Ground-state positivity for the transverse-field Ising model on a star with four arms

Each site has a spin ½ with Pauli matrices X, Y, Z, and a string is a product of these. Without a trial state, bound ⟨O⟩ from below in every ground state, for
  (a) H = 2Z₁Z₂ + 2Z₁Z₃ + 2Z₁Z₄ + 2Z₁Z₅ − X₁ − 3X₂ − 3X₃ − 3X₄ − 3X₅
    O = X₅
  (b) H = 2Z₁Z₂ + 2Z₁Z₃ + 2Z₁Z₄ + 2Z₁Z₅ − X₁ − X₂ − X₃ − X₄ − X₅
    O = −Z₁Z₄
  (c) H = Z₁Z₂ + Z₁Z₃ + Z₁Z₄ + Z₁Z₅ − 2X₁ − 2X₂ − 2X₃ − 2X₄ − 2X₅
    O = −Z₁Z₂
  (d) H = −3Z₁Z₂ − 3Z₁Z₃ − 3Z₁Z₄ − 3Z₁Z₅ − 2X₁ − 2X₂ − 2X₃ − 2X₄ − 2X₅
    O = X₅

Lower bounds are rounded down. Percentages come from the rounded numbers as printed.

(a) No operator A can lower a ground state's energy E₀, so ⟨A†[H, A]⟩ = ⟨A†(H − E₀)A⟩ ≥ 0. Write Re for the Hermitian part. A commutator with H has mean 0 in any eigenstate. Take
  A₁ = 4Y₅ + 5iZ₅ − iZ₁X₅
    [H, A₁] = −16iZ₁X₅ − 26Y₅ + 2Y₁X₅ − 24iZ₅
    Re(A₁†[H, A₁]) = −208 − 38Z₁Z₅ + 2X₁ + 226X₅ + 10Y₁Y₅
  i[H, Z₁Y₅]/2 = 2X₅ − Y₁Y₅ + 3Z₁Z₅, whose mean is 0
Let W = Re(A₁†[H, A₁]) + 10(i[H, Z₁Y₅]/2), and compare it with O term by term:
operator | coefficient in W | in 246·O
X₅ | 226 + 10·2 = 246 | 246
Z₁Z₅ | −38 + 10·3 = −8 | 0
X₁ | 2 | 0
Y₁Y₅ | 10 + 10·(−1) = 0 | 0
1 | −208 | 0
So 246·O = W + 208 + 8Z₁Z₅ − 2X₁. As ⟨W⟩ ≥ 0 and no string's mean exceeds 1 in size, ⟨O⟩ ≥ (208 − 8 − 2)/246 = 33/41 ≥ 0.8048.

Numerically (uncertified) the mean is 0.875, of which the bound proves 92%.

(b) Squares have nonnegative means in any state. Take
  A₁ = 3Y₄ + 2iZ₁X₄ + 2iZ₄
    [H, A₁] = −12iZ₁X₄ − 12Y₄ − 4Y₁X₄ − 6iZ₄
    Re(A₁†[H, A₁]) = −72 − 60Z₁Z₄ + 8X₁ + 42X₄ − 8Y₁Y₄
  A₂ = 9 − 6X₁ − 6X₄ + 10iY₁Z₄
    A₂†A₂ = 253 − 108X₁ − 108X₄ + 72X₁X₄ + 120Z₁Z₄ − 120Y₁Y₄
  i[H, Z₁Y₄]/2 = 2X₄ − Y₁Y₄ + Z₁Z₄, whose mean is 0
Let W = 14Re(A₁†[H, A₁]) + A₂†A₂ − 240(i[H, Z₁Y₄]/2):
operator | in W | in 960·O
Z₁Z₄ | 14·(−60) + 120 − 240 = −960 | −960
X₁ | 14·8 − 108 = 4 | 0
X₄ | 14·42 − 108 − 240·2 = 0 | 0
Y₁Y₄ | 14·(−8) − 120 − 240·(−1) = 8 | 0
X₁X₄ | 72 | 0
1 | 14·(−72) + 253 = −755 | 0
So 960·O = W + 755 − 4X₁ − 8Y₁Y₄ − 72X₁X₄. Thus ⟨O⟩ ≥ (755 − 4 − 8 − 72)/960 = 671/960 ≥ 0.6989.

Numerically the mean is 0.866, of which the bound proves 81%.

(c) Take
  A₁ = 4X₂ − iZ₁Y₂
    [H, A₁] = 8iZ₁Y₂ − 2X₂ + 4Y₁Y₂ − 4Z₁Z₂
    Re(A₁†[H, A₁]) = −16 − 34Z₁Z₂ + 4X₁ + 4X₂
  A₂ = 6 − 3X₁ − 4X₂ + 2iY₁Z₂
    A₂†A₂ = 65 − 36X₁ − 48X₂ + 24X₁X₂ + 12Z₁Z₂ − 16Y₁Y₂
  i[H, Z₁Y₂]/2 = X₂ − 2Y₁Y₂ + 2Z₁Z₂, whose mean is 0
Let W = 14Re(A₁†[H, A₁]) + A₂†A₂ − 8(i[H, Z₁Y₂]/2):
operator | in W | in 480·O
Z₁Z₂ | 14·(−34) + 12 − 8·2 = −480 | −480
X₁ | 14·4 − 36 = 20 | 0
X₂ | 14·4 − 48 − 8 = 0 | 0
X₁X₂ | 24 | 0
Y₁Y₂ | −16 − 8·(−2) = 0 | 0
1 | 14·(−16) + 65 = −159 | 0
So 480·O = W + 159 − 20X₁ − 24X₁X₂. Thus ⟨O⟩ ≥ (159 − 20 − 24)/480 = 23/96 ≥ 0.2395.

Numerically the mean is 0.264, of which the bound proves 91%.

(d) Take
  A₁ = 4Y₅ + 8iZ₅ + iZ₁X₅
    [H, A₁] = 24iZ₁X₅ − 26Y₅ − 4Y₁X₅ − 16iZ₅
    Re(A₁†[H, A₁]) = −208 + 70Z₁Z₅ + 4X₁ + 272X₅ − 32Y₁Y₅
  i[H, Z₁Y₅]/2 = −3X₅ − 2Y₁Y₅ + 2Z₁Z₅, whose mean is 0
Let W = Re(A₁†[H, A₁]) − 16(i[H, Z₁Y₅]/2):
operator | in W | in 320·O
X₅ | 272 − 16·(−3) = 320 | 320
Z₁Z₅ | 70 − 16·2 = 38 | 0
X₁ | 4 | 0
Y₁Y₅ | −32 − 16·(−2) = 0 | 0
1 | −208 | 0
So 320·O = W + 208 − 38Z₁Z₅ − 4X₁. Thus ⟨O⟩ ≥ (208 − 38 − 4)/320 = 83/160 ≥ 0.5187.

Numerically the mean is 0.630, of which the bound proves 82%.